From D towards DQG, one inequality at a time: methyl nitrite (CH₃ONO), (4e, 4o)

The model geometry is Cs, with these bond lengths in Å: C–O1 1.42; N–O1 1.33; N–O2 1.20; C–H1 1.09; C–H2, C–H3 1.09. Angles: N–O1–C 119°, O2–N–O1 117°, H1–C–O1 106°, H2–C–O1 110°. Dihedrals: H2–C–O1–N −60°, O2–N–O1–C 0°, N–O1–C–H1 180°. H is the Coulomb Hamiltonian of 4 electrons in the 4 natural orbitals of a ¹A′ CASSCF/def2-SVP solution, with 14 inner orbitals (12 a′, 2 a″) kept full. This finite model is defined by its integrals in double precision, and its lower bounds say nothing about the continuum.

Orbitals (Cs labels; main atomic weights):
1 (a′): σ(N–O1); O1 2p 52%, N 2p 38%
2 (a″): π(N–O2); O2 2p 61%, N 2p 36%
3 (a″): π*(N–O2); N 2p 55%, O2 2p 37%
4 (a′): σ*(N–O1); N 2p 38%, O1 2p 31%

The determinant Φ with occupations |2200⟩ lies at −243.4668 hartree. E is H's lowest singlet eigenvalue, in millihartree (mEh) from there, and −E will be called the correlation energy. Starting from the D lower bound, how much does each short violated inequality of type Q or G buy?

Energy bounds are rounded outwards (lower ones down, upper ones up). The gaps and percentages that follow come from the printed numbers.

⟨H⟩ is linear in the one- and two-electron density matrices (the moments), so its minimum under conditions that every state obeys is a lower bound, here certified in interval arithmetic. The minimizing moments are called the optimum. With annihilators a, occupations n = a†a and their total N, ⟨B†B⟩ ≥ 0 for any linear combination B of monomials aa (D), a†a† (Q) or a†a (G). The moments are spin-invariant, and obey the sum rules ⟨X(N − 4)⟩ = ⟨XS_z⟩ = 0 for X = 1 or a†a.

Full CI (12 ¹A′ functions) gives a state Ψ with the leading weights |2200⟩ 0.9398, |2020⟩ 0.0472, |0202⟩ 0.0116, |1111⟩ 0.0008, |0022⟩ 0.0006 and occupations 1.975, 1.904, 0.096, 0.025. Ψ proves E ≤ −70.355 and is numerically exact, so a lower bound's gap to that is its own slack. D gives E ≥ −732.3, a gap of 941% of the correlation energy, and DQG gives E ≥ −71.664 (1.9%, in 0.04 s). Each step below finds a few monomials that expose a violation in the last optimum, imposes the condition on all their combinations (a small block of its matrix), and minimizes again. Progress is given as a share of the way from D to DQG. Moments are uncertified, and those of the D optimum include the occupations 1.982, 1.780, 0.220, 0.018.

Step 1. The optimum violates Q on orbital 1 [σ(N–O1)]. For B = a†₁↑a†₁↓, B†B = (1−n₁↑)(1−n₁↓) = 1 − n₁↑ − n₁↓ + n₁↑n₁↓ has the mean 0.012 in Ψ, but −0.982 in that optimum. Then E ≥ −222.2, up by 510.1, and 77% of the way.

Step 2. The optimum violates G on orbitals 1 [σ(N–O1)] and 2 [π(N–O2)]. Take B₁ = a†₂↑a₁↓ and B₂ = a†₁↑a₂↓.
rounded mean of | Ψ | after step 1
B₁†B₁ = n₁↓(1−n₂↑) = n₁↓ − n₁↓n₂↑ | 0.047 | 0.034
B₂†B₂ = (1−n₁↑)n₂↓ = n₂↓ − n₁↑n₂↓ | 0.012 | −0.015
B₁†B₂ = a†₁↓a₂↑a†₁↑a₂↓ = −a†₁↑a†₁↓a₂↓a₂↑ | −0.001 | 0.867
The last column's −0.015 for B₂ is already impossible, and the cross term makes it worse. For B = B₁ − B₂, ⟨B†B⟩ = 0.034 − 0.015 − 2×0.867 = −1.715, against 0.061 in Ψ. Then E ≥ −214.0, up by 8.2, and 78% of the way.

Step 3. The optimum violates G on orbitals 1 [σ(N–O1)], 2 [π(N–O2)] and 3 [π*(N–O2)]. Take B₁ = a†₁↑a₃↓ and B₂ = a†₁↑a₂↓.
rounded mean of | Ψ | after step 2
B₁†B₁ = (1−n₁↑)n₃↓ = n₃↓ − n₁↑n₃↓ | 0.001 | 0.002
B₂†B₂ = (1−n₁↑)n₂↓ = n₂↓ − n₁↑n₂↓ | 0.012 | 0.000
B₁†B₂ = (1 − n₁↑)a†₃↓a₂↓ | 0.000 | −0.145
In the last column B₂ has a mean square of about zero, which by Cauchy–Schwarz leaves no room for such a cross term. For B = B₁ + B₂, ⟨B†B⟩ = 0.002 + 0.000 − 2×0.145 = −0.288, against 0.013 in Ψ. Then E ≥ −150.5, up by 63.5, and 88% of the way.

Step 4. The optimum violates G on orbitals 1 [σ(N–O1)], 2 [π(N–O2)] and 4 [σ*(N–O1)]. Take B₁ = a†₂↑a₄↓ and B₂ = a†₂↑a₁↓.
rounded mean of | Ψ | after step 3
B₁†B₁ = (1−n₂↑)n₄↓ = n₄↓ − n₂↑n₄↓ | 0.001 | 0.008
B₂†B₂ = n₁↓(1−n₂↑) = n₁↓ − n₁↓n₂↑ | 0.047 | 0.000
B₁†B₂ = (1 − n₂↑)a†₄↓a₁↓ | 0.000 | 0.098
In the last column B₂ has a mean square of about zero, which by Cauchy–Schwarz leaves no room for such a cross term. For B = B₁ − B₂, ⟨B†B⟩ = 0.008 + 0.000 − 2×0.098 = −0.188, against 0.048 in Ψ. Then E ≥ −142.2, up by 8.3, and 89% of the way.

Step 5. The optimum violates G on orbital 1 [σ(N–O1)]. For B = a†₁↑a₁↓, B†B = (1−n₁↑)n₁↓ = n₁↓ − n₁↑n₁↓ has the rounded mean 0.000 in Ψ, but −0.043 in that optimum. Then E ≥ −136.9, up by 5.3, and 90% of the way.

Step 6. The optimum violates G on orbitals 2 [π(N–O2)] and 3 [π*(N–O2)]. Take B₁ = a†₃↓a₂↓ and B₂ = a†₂↑a₃↑.
rounded mean of | Ψ | after step 5
B₁†B₁ = n₂↓(1−n₃↓) = n₂↓ − n₂↓n₃↓ | 0.952 | 0.915
B₂†B₂ = (1−n₂↑)n₃↑ = n₃↑ − n₂↑n₃↑ | 0.048 | 0.052
B₁†B₂ = a†₂↓a₃↓a†₂↑a₃↑ = a†₂↑a†₂↓a₃↓a₃↑ | −0.213 | −0.336
In the last column the cross term's size exceeds the Cauchy–Schwarz limit √(0.915×0.052) = 0.218. For B = B₁ + 2B₂, ⟨B†B⟩ = 0.915 + 4×0.052 − 4×0.336 = −0.221, against 0.292 in Ψ. Then E ≥ −127.1, up by 9.8, and 92% of the way.

Step 7. The optimum violates G on orbitals 1 [σ(N–O1)] and 4 [σ*(N–O1)]. Take B₁ = a†₁↑a₄↓ and B₂ = a†₁↑a₁↓.
rounded mean of | Ψ | after step 6
B₁†B₁ = (1−n₁↑)n₄↓ = n₄↓ − n₁↑n₄↓ | 0.012 | 0.035
B₂†B₂ = (1−n₁↑)n₁↓ = n₁↓ − n₁↑n₁↓ | 0.000 | 0.000
B₁†B₂ = (1 − n₁↑)a†₄↓a₁↓ | 0.000 | −0.067
In the last column B₂ has a mean square of about zero, which by Cauchy–Schwarz leaves no room for such a cross term. For B = B₁ + B₂, ⟨B†B⟩ = 0.035 + 0.000 − 2×0.067 = −0.099, against 0.012 in Ψ. Then E ≥ −117.9, up by 9.2, and 93% of the way.

Step 8. The optimum violates Q on orbitals 1 [σ(N–O1)] and 4 [σ*(N–O1)]. Take B₁ = a†₄↑a†₄↓ and B₂ = a†₁↑a†₁↓.
rounded mean of | Ψ | after step 7
B₁†B₁ = (1−n₄↑)(1−n₄↓) = 1 − n₄↑ − n₄↓ + n₄↑n₄↓ | 0.987 | 0.976
B₂†B₂ = (1−n₁↑)(1−n₁↓) = 1 − n₁↑ − n₁↓ + n₁↑n₁↓ | 0.012 | 0.019
B₁†B₂ = a₄↓a₄↑a†₁↑a†₁↓ = a†₁↑a†₁↓a₄↓a₄↑ | −0.110 | −0.226
For B = B₁ + 3B₂, the last column gives ⟨B†B⟩ = 0.976 + 9×0.019 − 6×0.226 = −0.209, against 0.435 in Ψ. Then E ≥ −111.1, up by 6.8, and 94% of the way.

Step 9. The optimum violates G on orbitals 1 [σ(N–O1)], 2 [π(N–O2)], 3 [π*(N–O2)] and 4 [σ*(N–O1)]. Take B₁ = a†₃↑a₂↑, B₂ = a†₂↓a₃↓ and B₃ = a†₁↑a₄↑.
rounded mean of | Ψ | after step 8
B₁†B₁ = n₂↑(1−n₃↑) = n₂↑ − n₂↑n₃↑ | 0.952 | 0.946
B₂†B₂ = (1−n₂↓)n₃↓ = n₃↓ − n₂↓n₃↓ | 0.048 | 0.054
B₃†B₃ = (1−n₁↑)n₄↑ = n₄↑ − n₁↑n₄↑ | 0.012 | 0.042
B₁†B₂ = a†₂↑a₃↑a†₂↓a₃↓ = a†₂↑a†₂↓a₃↓a₃↑ | −0.213 | −0.226
B₁†B₃ = a†₂↑a₃↑a†₁↑a₄↑ = −a†₁↑a†₂↑a₄↑a₃↑ | 0.004 | 0.174
B₂†B₃ = a†₃↓a₂↓a†₁↑a₄↑ = −a†₁↑a†₃↓a₄↑a₂↓ | −0.001 | 0.023
For B = B₁ + 2B₂ − 2B₃, the last column gives ⟨B†B⟩ = 0.946 + 4×0.054 + 4×0.042 − 4×0.226 − 4×0.174 − 8×0.023 = −0.454, against 0.332 in Ψ. Then E ≥ −106.8, up by 4.3, and 95% of the way.

Step 10. The optimum violates Q on orbitals 2 [π(N–O2)] and 3 [π*(N–O2)]. Take B₁ = a†₂↑a†₂↓ and B₂ = a†₂↑a†₃↓.
rounded mean of | Ψ | after step 9
B₁†B₁ = (1−n₂↑)(1−n₂↓) = 1 − n₂↑ − n₂↓ + n₂↑n₂↓ | 0.048 | 0.024
B₂†B₂ = (1−n₂↑)(1−n₃↓) = 1 − n₂↑ − n₃↓ + n₂↑n₃↓ | 0.000 | 0.000
B₁†B₂ = −(1 − n₂↑)a†₃↓a₂↓ | 0.000 | −0.045
In the last column B₂ has a mean square of about zero, which by Cauchy–Schwarz leaves no room for such a cross term. For B = B₁ + B₂, ⟨B†B⟩ = 0.024 + 0.000 − 2×0.045 = −0.066, against 0.048 in Ψ. Then E ≥ −101.0, up by 5.8, and 96% of the way.

Some later steps, taken in the same way:
step | type | the block's lowest eigenvalue | E ≥ | of the way | gap over −E
15 | Q | −0.013 | −86.5 | 98% | 23%
20 | G | −0.0048 | −76.3 | 99.3% | 8.5%
30 | G | −0.00016 | −75.6 | 99.4% | 7.5%
31 | G | −0.00019 | −75.6 | 99.4% | 7.5%

At step 10, withdrawing the block of step 1, 2, 3, 4, 5, 6, 7, 8, 9 or 10 would cost under 0.1, 3.9, 17.9, under 0.1, under 0.1, under 0.1, 17.0, 11.0, 6.8 or 5.8 mEh. After step 31 the search finds nothing more to add. After step 31, the whole matrices still have an eigenvalue of −0.0055 in Q and −0.034 in G.